Testing whether energies add for a cosh-type well in four-dimensional hyperbolic space

A particle in four-dimensional hyperbolic space of curvature −1 has H = −∇² + V with V = (1/2) cosh⁴r − 12 sech⁴r − 4 sech⁶r (ħ²/2m = 1), where r is the distance from a fixed point. E₀ is its lowest energy. The ground state has no node, so work among radial states. Here ∇²ψ = ψ″ + 3ψ′ coth r, with weight sinh³r. Put y = sech²r ∈ (0, 1], so that y′ = −2y tanh r, tanh²r = 1 − y and V = 1/(2y²) − 12y² − 4y³. Let e₁ and e₂ be the corresponding energies with V replaced by V₁ = 1/(2y²) and by V₂ = −12y² − 4y³. Prove or refute the claim E₀ ≥ e₁ + e₂.

Bounds are rounded outwards (lower ones down, upper ones up). Percentages and bounds on e₁ + e₂ come from the rounded numbers as printed.

Adding the two Hamiltonians counts the kinetic energy twice, so the claim is not automatic. For real W(r), integrating ‖ψ′ + Wψ‖² by parts gives H = A†A + U, with A = d/dr + W and U = V + div W − W², where div W = W′ + 3W coth r. As A†A ≥ 0, H ≥ inf U, and a number lies under U if the difference can be written with no negative term.

For V₁. With W = a tanh r, U = 1/(2y²) + 3a − a² + (a² + a)y, and inf U is largest near a = 3.03. For W = 3 tanh r,
  div W = 9 + 3y and W² = 9 − 9y
  U = 1/(2y²) + 12y
  y²(U − 31/4) = 1/2 − 31y²/4 + 12y³ = 12y(y − 5/12)² + (9/4)(y − 25/54)² + 23/1296 ≥ 0
so e₁ ≥ 31/4 = 7.75.

For V₂. With W = ay tanh r, U = ay + (−a² + 3a − 12)y² + (a² − 4)y³, and inf U is largest near a = 5.24. For W = 5y tanh r,
  div W = 5y + 15y² and W² = 25y² − 25y³
  U = 5y − 22y² + 21y³
  U + 100/243 = 100/243 + 5y − 22y² + 21y³ = (y − 5/9)²(4/3 + 21y) ≥ 0
so e₂ ≥ −100/243 > −0.42.

For V. The state ψ = (sech r)^a has ⟨yⁿ⁺¹⟩/⟨yⁿ⟩ = (2a + 2n − 3)/(2a + 2n + 1), and kinetic energy 4a²/(2a + 1). So ⟨H⟩ = 4a²/(2a + 1) + (2a − 1)(2a − 3)/(2(2a − 7)(2a − 5)) − 12(2a − 1)(2a − 3)/((2a + 1)(2a + 3)) − 4(2a − 1)(2a − 3)/((2a + 3)(2a + 5)), which has a minimum near a = 5.24, and a = 5 gives E₀ ≤ 100/11 + 21/10 − 756/143 − 84/65 = 1319/286 < 4.62.

So E₀ ≤ 4.62 < 7.33 ≤ e₁ + e₂, and the claim is false. Numerically (uncertified) e₁ ≈ 9.965, e₂ ≈ 1.579 and E₀ ≈ 4.405, so the sum is off by 36% of the zero-point energy (19.9).